Weighted clusters for a compass-type model on the octahedral lattice, K = (−1, −0.6)

Spins 1/2 with Pauli matrices σ = (X, Y, Z) sit on the infinite octahedral lattice (corner-sharing octahedra, as the anions of a cubic perovskite). Its 3D cell has three sites (A1, A2, B), and A2(−1,0,1) is A2 shifted by (−1,0,1) cells. Each cell's twelve bonds form two symmetry classes:
class 1, K₁ = −1: x-bonds A1–A2, A1–A2(−1,0,1); y-bonds A1–A2(−1,0,0), A1–A2(0,0,1) (making sheets)
class 2, K₂ = −0.6: x-bonds A1–B(0,1,0), A1–B(−1,1,0), A2–B, A2–B(0,0,−1); y-bonds A1–B, A1–B(−1,0,0), A2–B(0,1,0), A2–B(0,1,−1) (making a connected net)
H = Σ K σᵞᵢσᵞⱼ counts each bond once. Here γ is the bond's own axis. Bound the ground-state energy per site, e.

Bounds are rounded outwards (lower ones down, upper ones up). Unless stated otherwise, gaps and percentages come from the printed numbers.

Let k₁, k₂ be the means of ⟨σᵞσᵞ⟩ over each class. Then e = −(4/3)k₁ − 1.6 k₂. A symmetry that permutes the bonds' axes permutes X, Y and Z with them, by a rotation that includes time reversal if the permutation is odd. A site's half of its bonds splits by axis into anticommuting sums, with norms (1.6, 1.6) at A1 and (1.2, 1.2) at B. Their squares add, so e ≥ −(2/3)√(1.6² + 1.6²) − (1/3)√(1.2² + 1.2²) ≥ −2.0742.

Any state bounds e from above. These repeat a unit along the given cell vectors, perhaps with commuting or disjoint gates on top, so that interval arithmetic can evaluate them on the infinite lattice.
optimized unit | repeated by | e ≤
three unentangled spins | (1,0,0) (0,1,0) (0,0,1) | −1.4666
three spins with 12 commuting gates exp(−iθSᶻSᶻ), one a bond, in local axes | (1,0,0) (0,1,0) (0,0,1) | −1.5607
one 12-site cluster | (1,1,0) (1,0,−2) (1,−1,0) | −1.5219
one 15-site cluster joined by three 4-site and one 3-site gate | (2,0,−1) (1,−1,1) (0,1,1) | −1.5482

For Anderson's cluster bound, spread one cell's total couplings, −4 for k₁ and −4.8 for k₂, over the matching terms in a cluster, to make an operator W. Averaged over its symmetry copies, ⟨W⟩ = 3e in the ground state, so e ≥ λ/3 for its lowest eigenvalue λ. The weights can be tuned, and other terms added with weights that cancel over equivalent places, since neither changes that average. These are six of 50 clusters tried with tuned weights, each the best trade-off of bound and simplicity in its size range, except V, picked as a weaker contrast:
I, B with four of its eight neighbours: B, A1(0,−1,0), A2(0,−1,0), A1(1,−1,0), A2(0,−1,1)
II, a triangle with four of its 15 neighbours: A1, A2, B, A1(1,0,0), A2(0,0,1), B(0,1,0), A1(0,0,−1)
III, B with its eight neighbours: B, A1, A2, A1(1,0,0), A1(0,−1,0), A2(0,−1,0), A2(0,0,1), A1(1,−1,0), A2(0,−1,1)
IV, A1 with its eight neighbours and two further sites: A1, A2, A2(−1,0,0), A2(0,0,1), A2(−1,0,1), A1(1,0,0), A1(−1,0,0), B, B(−1,0,0), B(0,1,0), B(−1,1,0)
V, B with its eight neighbours and two further sites: B, A1, A2, A1(1,0,0), A1(0,−1,0), A2(0,−1,0), A2(0,0,1), A1(1,−1,0), A2(0,−1,1), B(0,1,0), B(0,−1,0)
VI, A1 with its eight neighbours and four further sites: A1, A2, A2(−1,0,0), A2(0,0,1), A2(−1,0,1), A1(0,0,1), A1(0,0,−1), A1(1,0,0), A1(−1,0,0), B, B(−1,0,0), B(0,1,0), B(−1,1,0)

The table has certified lower bounds on e, with the number of free weights in brackets. The gap is from a row's best bound to the best trial state's energy, relative to that energy's magnitude, 1.5607.
cluster | sites | bonds by class | equal weights | tuned weights | added pair terms | added four-site terms | gap | seconds
I | 5 | 4+4 | −1.7972 | none free | −1.7846 (1) | −1.7846 (3) | 14% | <0.1
II | 7 | 5+8 | −1.7911 | −1.7522 (11) | −1.7198 (39) | not run | 10% | 0.7
III | 9 | 8+8 | −1.7178 | none free | −1.7031 (1) | −1.6989 (3) | 8.9% | 0.4
IV | 11 | 8+16 | −1.6889 | −1.6746 (4) | −1.6437 (15) | not run | 5.3% | 1
V | 11 | 8+16 | −1.7019 | −1.6888 (1) | −1.6827 (4) | not run | 7.8% | 0.7
VI | 13 | 12+16 | −1.6803 | −1.6515 (5) | −1.6303 (32) | not run | 4.5% | 36
On VI, tuned weights close 24% of the gap from −1.6803 and added pair terms 18%.

Number the sites of VI from 1 to 13. Each row's terms share its weight evenly.
for | terms | equal weight | mean in a ground state of that W | tuned weight
k₁ | 1–2, 1–3, 1–4, 1–5 | −4/3 | 0.494 | −2.3
k₁ | 2–7, 3–7, 4–6, 5–6 | −4/3 | 0.632 | −0.8
k₁ | 2–8, 3–9, 4–8, 5–9 | −4/3 | 0.613 | −0.9
k₂ | 1–10, 1–11, 1–12, 1–13 | −1.2 | 0.540 | −2
k₂ | 2–10, 3–13, 4–12, 5–11 | −1.2 | 0.525 | −1.1
k₂ | 2–12, 3–11, 4–10, 5–13 | −1.2 | 0.615 | −1.1
k₂ | 8–10, 8–12, 9–11, 9–13 | −1.2 | 0.587 | −0.6
Equal weights let k₁ be 0.494 on 1–2 but 0.632 on the equivalent 2–7. Tuning gives these two terms the weights −0.58 and −0.20, and both means become 0.561 in a mixture of the tuned W's lowest states. With these rounded weights, interval Cholesky factorization proves W ≥ −4.9550, so e ≥ −1.6517. The table's −1.6515 comes from a separate certificate, with the weights tuned to seven decimals.

That optimum still tells apart operators that the lattice makes equivalent. Added terms equalize the sets (a), (b) and (c) in turn, each the best of up to four tried, using six of the 27 further free weights.
set | added terms | mean just before its turn | weight
(a) | X₁X₁₀, X₁X₁₁, Y₁Y₁₂, Y₁Y₁₃ | 0.505 | −0.7
(a) | X₃X₁₃, X₄X₁₂, Y₂Y₁₀, Y₅Y₁₁ | 0.528 | 0
(a) | X₂X₁₂, X₅X₁₃, Y₃Y₁₁, Y₄Y₁₀ | 0.600 | 0.6
(a) | X₈X₁₀, X₉X₁₁, Y₈Y₁₂, Y₉Y₁₃ | 0.546 | 0.1
(b) | X₁X₃, X₁X₄, Y₁Y₂, Y₁Y₅ | 0.497 | −0.2
(b) | X₅X₆, X₂X₇, Y₄Y₆, Y₃Y₇ | 0.524 | 0.1
(b) | X₂X₈, X₅X₉, Y₄Y₈, Y₃Y₉ | 0.526 | 0.1
(c) | X₁X₆, X₁X₇, Y₁Y₆, Y₁Y₇ | 0.452 | −0.2
(c) | X₂X₃, X₄X₅, Y₂Y₃, Y₄Y₅ | 0.494 | 0.2
The seven earlier weights are now −3.1, −0.4, −0.5, −2.8, −0.5, −1, −0.5. With this rounding, W ≥ −4.9130, so e ≥ −1.6377, a gain of 0.014. With unrounded weights, the three steps bring 82%, 7% and 12% of the gain (101% in all, owing to rounding). The table's −1.6303 comes from a separate certificate, with all 32 free weights tuned to seven decimals.

The best lower bound is the table's entry for VI with added pair terms, whose certificate isn't printed. So −1.6303 ≤ e ≤ −1.5607, which is 0.0941 to 0.1637 below the unentangled state's −1.4666. Diagonalizing 12 sites with periods (1,1,1) (1,1,−1) (1,−1,1) gives an uncertified −1.6266.
uncertified mean | optimum of cluster VI | best trial state | difference × coefficient in e
k₁ | 0.5598 | 0.5417 | 0.0241
k₂ | 0.5524 | 0.5241 | 0.0453
The last column adds up to 0.0694, which differs from cluster VI's gap of 0.0696 owing to rounding.

Retuning cluster IV, without added terms, at other values of K₂ gives these bounds, beside its uncertified means:
K₂ | e ≥ | k₁ | k₂
−1.2 | −2.5894 | 0.56 | 0.58
−1 | −2.2827 | 0.56 | 0.57
−0.8 | −1.9775 | 0.57 | 0.57
−0.4 | −1.3756 | 0.59 | 0.56
−0.2 | −1.0850 | 0.60 | 0.53
0.2 | −1.0850 | 0.60 | −0.53
Used as a trial state at another K₂, the original ground state has energy e + ((8/3)k₂)(K₂ + 0.6), which can't be below that row's bound. Since e ≤ −1.5607, K₂ = −0.2 gives k₂ ≥ (−1.0850 + 1.5607)/(16/15) ≥ 0.445 and K₂ = −1.2 gives k₂ ≤ (−2.5894 + 1.5607)/(−1.6) ≤ 0.643.